Ising model on the strained honeycomb lattice, with J₁, J₂, J₃ and J₄′

The infinite strained honeycomb lattice has sites (0,0), (0,2), repeated with periods (1,3) and (−1,3), with metric R² = 4x² + y². Each site has a spin σ = ±1, and H = Σ J σᵢσⱼ, counting each pair once, with couplings labelled by symmetry class.

class | R² | example | pairs per site
1 | 4 | (0,0) to (0,2) | 1/2
2 | 5 | (1,−1) to (0,0) | 1
3 | 13 | (0,0) to (1,3) | 2
4′ | 16 | (0,−4) to (0,0) | 1/2

Bound the ground-state energy per site, E₀, for (J₁, J₂, J₃, J₄′) = (−6, −1, 2, 2), (−12, −4, 3, 4) and (12, 3, 2, −6).

With spatial averages C = ⟨σᵢσⱼ⟩, the energy per site is E = (1/2)J₁C₁ + J₂C₂ + 2J₃C₃ + (1/2)J₄′C₄′. An inequality that holds in every state of a small cluster can be averaged over all the cluster's symmetry images. That makes it a linear constraint on these moments in any configuration, periodic or not. Below, a, b, c, … are the values on a cluster's sites, in order, and brackets give the classes of their pairs. Each step adds a constraint that the last optimum violates, and minimizes E again. The steps were picked from a wider search, with the final certificate known.

For (−6, −1, 2, 2), E = −3C₁ − C₂ + 4C₃ + C₄′. Term by term, E ≥ −9 at the moments (C₁, C₂, C₃, C₄′) = (1, 1, −1, −1).
On the triangle a (1,−1), b (0,0), c (0,2) [bc in class 1; ab in 2; ac in 3], ⟨(a−b+c)²⟩ = 3 − 2C₁ − 2C₂ + 2C₃ ≥ 1, as the sum is odd, so L₁ = 1 − C₁ − C₂ + C₃ ≥ 0. It was −2 at the last optimum; now linear programming gives E ≥ −7 at (1, −1, −1, −1).
On the triangle a (1,−1), b (0,0), c (1,3) [ab in 2; bc in 3; ac in 4′], (a+b+c)² ≥ 1 gives L₂ = 1 + C₂ + C₃ + C₄′ ≥ 0. It was −2; now E ≥ −5 at (1, −1, −1, 1).
The certificate is E + 5 = 2L₁ + L₂ + (1 − C₁) + (1 + C₃), in which no term is negative. From above, a search of periodic cells suggests σ = −1 only where x ≡ 0 mod 2 (4-site cell). Per cell 0 of 2, 4 of 4, 8 of 8 and 0 of 2 pairs are antiparallel, which matches the optimum, so E₀ = −5.
Relative to the ordering energy (a uniformly random configuration’s energy minus this one’s), 5, the gap went 80%, 40%, 0, and dropping one constraint reopens it to 80% (L₁) or 40% (L₂). For general couplings the multipliers are (J₄′ − 2J₂)/2 on L₁, J₄′/2 on L₂, (2J₂ − J₁ − J₄′)/2 on (1 − C₁) and J₂ + 2J₃ − J₄′ on (1 + C₃). Varying J₃ alone, the proof holds for J₃ ≥ 3/2. Below 3/2 the structure is beaten by σ = −1 only where 3x − y ≡ 0, 10 mod 12 (4-site cell), with moments (1, 0, 0, −1).

For (−12, −4, 3, 4), E = −6C₁ − 4C₂ + 6C₃ + 2C₄′. With L₁ and L₂, E ≥ −8 at (1, 0, 0, −1).
The certificate is E + 8 = 5L₁ + L₂ + (1 − C₁) + (1 + C₄′). Take σ = −1 only where 3x − y ≡ 0, 10 mod 12 (4-site cell). Per cell 0 of 2, 2 of 4, 4 of 8 and 2 of 2 pairs are antiparallel, which matches the optimum, so E₀ = −8.
Relative to the ordering energy, 8, dropping one constraint reopens the gap to 125% (L₁) or 25% (L₂). For general couplings the multipliers are (2J₃ − J₂)/2 on L₁, (J₂ + 2J₃)/2 on L₂, (J₂ − J₁ − 2J₃)/2 on (1 − C₁) and (J₄′ − J₂ − 2J₃)/2 on (1 + C₄′). Varying J₂ alone, the proof holds for −6 ≤ J₂ ≤ −2. Below −6 the structure is beaten by σ = −1 only where y ≡ 0, 5 mod 6 (4-site cell), with moments (−1, 1, −1, −1). Above −2 it is beaten by σ = −1 only where x ≡ 0 mod 2 (4-site cell), with moments (1, −1, −1, 1).

For (12, 3, 2, −6), E = 6C₁ + 3C₂ + 4C₃ − 3C₄′. With L₁ and L₂, E ≥ −16 at (−1, −1, −1, 1).
On the sites of L₁, (a+b+c)² ≥ 1 gives L₃ = 1 + C₁ + C₂ + C₃ ≥ 0. It was −2; now E ≥ −10 at (−1, 1, −1, 1).
On the sites of L₂, (b+c−a)² ≥ 1 gives L₄ = 1 − C₂ + C₃ − C₄′ ≥ 0. It was −2; now E ≥ −9 at (−1, 0, 0, 1).
The certificate is E + 9 = (7/2)L₃ + (1/2)L₄ + (5/2)(1 + C₁) + (5/2)(1 − C₄′). Take σ = −1 only where x + y ≡ 0 mod 4 (4-site cell). Per cell 2 of 2, 2 of 4, 4 of 8 and 0 of 2 pairs are antiparallel, which matches the optimum, so E₀ = −9.
Relative to the ordering energy, 9, the gap went 78%, 11%, 0, and dropping one constraint reopens it to 78% (L₃) or 11% (L₄). As C₂ = (1/2)L₃ − (1/2)L₄ − (1/2)(1 + C₁) + (1/2)(1 − C₄′), any configuration within ε of E₀ has −ε ≤ C₂ ≤ (1/5)ε.

The searches whose results were kept took 0.4 s.